A parabolic quantum dot with Dresselhaus coupling in a magnetic field

An electron in the continuum plane has H = ½π² + 18r² + (1/3)(σ_xπ_x − σ_yπ_y) + σ_z, with π = p + 1.75(−y, x) for a field B = 3.5, Pauli matrices σ and ħ = m = e = 1. Enclose E, the lowest level with J = L_z − σ_z/2 = −1/2.

Bounds, including intermediate ones, are rounded outwards (lower ones down, upper ones up). Relative gaps and percentages come from the printed numbers.

The Fock–Darwin frequencies are Ω = √(36 + 3.0625) = 6.25 and Ω ± B/2 = 8 and 4.5. With n₊ and n₋ circular quanta, L_z = n₊ − n₋ and the energy is 6.25 + 8n₊ + 4.5n₋ + σ_z. The coupling raises n₊ while turning ↓ to ↑, with the squared element (1/3·8)²(n₊ + 1)/6.25 = (256/225)(n₊ + 1), and raises n₋ while turning ↑ to ↓, with 0.36(n₋ + 1). The sector is a chain with energies aᵢ and bonds bᵢ from i to i + 1:
i | n₊, n₋, spin | aᵢ | bᵢ²
0 | 0, 0, ↑ | 7.25 | 0.36
1 | 0, 1, ↓ | 9.75 | 256/225
2 | 1, 1, ↑ | 19.75 | 0.72
3 | 1, 2, ↓ | 22.25 | 512/225
4 | 2, 2, ↑ | 32.25 | 1.08
5 | 2, 3, ↓ | 34.75 | 256/75

Read as a gauge field, the coupling costs 1/9, and the diamagnetic inequality gives H ≥ 6 − 1/9 − 1 = 44/9. Completing a square on each mode instead leaves 6.25 − 1 − 32/225 for ↓ and 6.25 + 1 − 0.08 for ↑, so H ≥ 4597/900.

Cutting the chain gives upper bounds. For lower bounds, Cauchy–Schwarz trades each bond b of the tail for shifts −w and −b²/w of its two sites. If the tail then stays above ε, there are at most as many levels below ε as negative pivots dᵢ = aᵢ − ε − bᵢ²/dᵢ₊₁.

Keep 3 sites, with w alternating between 0.048 and 0.092 from b₂ on. Site 3 becomes 22.25 − 0.092 − 0.72/0.048 ≥ 7.158000, and site 4 becomes 32.25 − 0.048 − (512/225)/0.092 ≥ 7.467700. Every two sites these rise by 5.0 and 0.13. At ε = 7.108866:
  d₂ = 12.641134 − 0.048 ≈ 12.59313
  d₁ = 2.641134 − (256/225)/12.59313 ≈ 2.5507849
  d₀ = 0.141134 − 0.36/2.5507849 ≈ 0.00000097
With no negative pivots, E ≥ 7.108866. The plain cut at ε = 7.108885 has
  d₂ = 12.641115
  d₁ = 2.641115 − (256/225)/12.641115 ≈ 2.55110887
  d₀ = 0.141115 − 0.36/2.55110887 ≈ −0.00000011
With one negative pivot, E ≤ 7.108885.

Keep 4 sites, with w alternating between 0.092 and 0.04 from b₃ on. Site 4 becomes 32.25 − 0.04 − (512/225)/0.092 ≥ 7.47570048, and site 5 becomes 34.75 − 0.092 − 1.08/0.04 ≥ 7.65800000. Every two sites these rise by 0.13 and 3.5. At ε = 7.10886698:
  d₃ = 15.14113302 − 0.092 ≈ 15.049133
  d₂ = 12.64113302 − 0.72/15.049133 ≈ 12.59328973
  d₁ = 2.64113302 − (256/225)/12.59328973 ≈ 2.5507850806
  d₀ = 0.14113302 − 0.36/2.5507850806 ≈ 0.00000000070
With no negative pivots, E ≥ 7.10886698. The plain cut at ε = 7.10886709 has
  d₃ = 15.14113291
  d₂ = 12.64113291 − 0.72/15.141133 ≈ 12.593580326
  d₁ = 2.64113291 − (256/225)/12.593580326 ≈ 2.55078705534
  d₀ = 0.14113291 − 0.36/2.55078705534 ≈ −0.000000000035
With one negative pivot, E ≤ 7.10886709.

In exact arithmetic, with gaps relative to the oscillator energy 6.25:
sites | first w | lower | upper | relative gap | seconds
1 | 0.15 | 7.09 | 7.26 | 0.027 | 0.03
2 | 0.092 | 7.1087 | 7.1135 | 7.7e-4 | 0.04
3 | 0.048 | 7.108866 | 7.108885 | 3.0e-6 | 0.05
4 | 0.092 | 7.10886698 | 7.10886709 | 1.8e-8 | 0.04

The eigenstate's weights on sites 0 to 3 are about 0.9472, 0.0524, 3.8e-4 and 1.2e-6 (uncertified). They give ⟨σ_z⟩ ≈ 0.895. Second-order perturbation theory from site 0 gives 7.25 − 0.36/2.5 ≈ 7.10600, which is below the best lower bound by 0.046% of 6.25.

The lowest level at six values of J:
J | without the coupling | lower | upper
3/2 | 13.25 | 13.02678 | 13.02679
1/2 | 5.25 | 5.13717 | 5.13718
−1/2 | 7.25 | 7.10886 | 7.10887
−3/2 | 11.75 | 11.48125 | 11.48126
−5/2 | 16.25 | 15.86389 | 15.86390
−7/2 | 20.75 | 20.25464 | 20.25465
Of these, J = 1/2 is the lowest. Any other J has n₊ ≥ 2 or n₋ ≥ 4, so its quanta carry at least 16. Completing squares with a share 0.1 of that energy absorbs the coupling, and leaves at least 6.25 + 0.9·16 + min(−1 − (32/225)/0.1, 1 − 0.08/0.1) ≥ 18.227, so J = 1/2 is the ground state.